Sums of squares for the gap of a qutrit chain with a matrix-product ground state

On an infinite chain with the states |0⟩, |1⟩, |2⟩, Ω has amplitudes ⋯A(s₁)A(s₂)⋯, where
A(0) = [[1,0], [−1,−1]]
A(1) = [[1,0], [0,1]]
A(2) = [[0,1], [−1,−1]]
In H = Σhᵢ, each h projects 2 adjacent sites on the kernel of their density matrix in Ω. Bound the bulk gap Δ.

All bounds are rounded outwards (lower ones down, upper ones up). The percentage width comes from the printed bounds.

The entries of A(s₁)A(s₂) give the 2-site states that occur in Ω:
(1,1): |00⟩ + |01⟩ + |10⟩ + |11⟩ − |20⟩ − |22⟩
(1,2): |02⟩ + |12⟩ − |20⟩ + |21⟩ − |22⟩
(2,1): −|01⟩ + |02⟩ − |10⟩ − |12⟩ − |21⟩ + |22⟩
(2,2): |00⟩ − |01⟩ − |10⟩ + |11⟩ − |12⟩ + |20⟩ − |21⟩
They span 4 of 9 dimensions. Products of length 2 span all 2×2 matrices and 3 sites have exactly 4 zero-energy states. So on any longer stretch those differ only by their end indices, and Ω is the infinite chain's only one. The range of h, split into the parts P that it does not mix, is the orthogonal complement, spanned by these orthogonal vectors (squared norms in brackets):
P₁: φ₁ = |00⟩ − |11⟩ (2); φ₂ = |12⟩ − |21⟩ (2); φ₃ = |00⟩ + |11⟩ + |12⟩ + |21⟩ + 2|22⟩ (8)
P₂: φ₄ = |01⟩ − |10⟩ (2); φ₅ = |01⟩ + 2|02⟩ + |10⟩ + 2|20⟩ (10)

The transfer map E(X) = ΣA(s)XA(s)ᵀ is [[2,0,0,1], [−1,0,−1,−1], [−1,−1,0,−1], [2,2,2,3]] on X₁₁,X₁₂,X₂₁,X₂₂. From x(x − 1)²(x − 3) = 0 its top eigenvalue is λ = 3, with left eigenvector L = [[2,1], [1,2]] and right R = [[2,−1], [−1,2]]. The next in modulus is 1, so the correlation length is 0.910.

Upper bound. Superpose, with phases zˣ = e^(ikx), the states in which site x has B in place of A, where B(0) = 2e₂₂, B(1) = −e₂₁ − 2e₂₂, B(2) = 2e₂₁ + e₂₂ in matrix units eᵢⱼ. A term of H feels only the copies with B under it, and each φ contributes:
φ | N = ⟨φ|BA + zAB⟩ | tr(N†LNR)/‖φ‖²
φ₁ | (−1+z)e₂₁ | 4 − 4 cos k
φ₂ | ze₁₁ + 2ze₁₂ + ze₂₁ − ze₂₂ | 9
φ₃ | 3ze₁₁ + (−1−2z)e₂₁ − 3ze₂₂ | 31/4 − cos k
φ₄ | (−1+z)e₂₁ | 4 − 4 cos k
φ₅ | 4ze₁₂ + (−1−3z)e₂₁ + (−2−2z)e₂₂ | 48/5
The sum 687/20 − 9 cos k, over λ²tr(LR) = 54, is the energy per site: 169/360 at k = 0. Less their component −1 along Ω, copies 0,1,2,3 sites apart overlap by 11/9, 13/27, 19/81, 19/243, and the Fourier sum of all overlaps is the squared norm per site, 26/9. So Δ ≤ 13/80. The single mode Σₓe^(ikx)(Oₓ − ⟨O⟩)Ω with O = |0⟩⟨1| and k = 0 gives 37/65. Optimizing B on 1, 2, 3, 4, 5 sites (8, 24, 72, 216, 648 parameters, 1 s) gives Δ ≤ 0.162, 0.148, 0.1450, 0.1442, 0.1439 at k = 0.

Lower bounds. Let εₘ be the least nonzero level of m consecutive terms with open ends. Terms more than 1 apart commute, so their products are ≥ 0, and ‖h‖ ≤ 1. Squaring the block and adding its translates, as Knabe did, then gives Δ ≥ (mεₘ − 1)/(m − 1), which no length below makes positive. More flexibly, a semidefinite program makes Σᵢⱼhᵢhⱼ/(m − |i − j|) − γΣhᵢ/m + Y⊗1 − 1⊗Y ≥ 0 on the block, where Y acts on the excited states of m − 1 terms, within each class of strings that they connect. Over all translates Y cancels and only distant products are missing, so H² ≥ γH and Δ ≥ γ.
m | largest matrix | εₘ ≥ | unknowns in Y | γ | seconds
2 | 14 | 0.1628 | 9 | fails (≈ −0.42) | <0.01
3 | 41 | 0.1455 | 144 | 0.0987 | 0.03
4 | 122 | 0.1401 | 1521 | 0.1358 | 1
5 | 365 | 0.1403 | – | not run | 0.1

What mattered at m = 4. Each version of that inequality is limited by a worst block state (uncertified), whose products at distance 0, 1, … add up to about the best γ, in units of its energy. With Y = 0 it has 14, 36, 36, 14% of its energy on successive terms, whereas Y forces equal shares.
version | % of its energy in the leading parts of h | products by distance | γ
Y = 0 | P₁: 66, P₂: 34 | 1.000, −1.216, 0.121, 0.002 | none
no products beyond distance 1 | P₁: 59, P₂: 41 | 1.000, −1.177 | none
full | P₁: 70, P₂: 30 | 1.000, −0.961, 0.090, 0.007 | 0.1358
The best trial state puts 69, 31% of its energy in P₁, P₂.

So 0.1358 ≤ Δ ≤ 0.1439, a width of 5.6% of the upper bound. A ring of 9 sites has gap 0.143 (uncertified).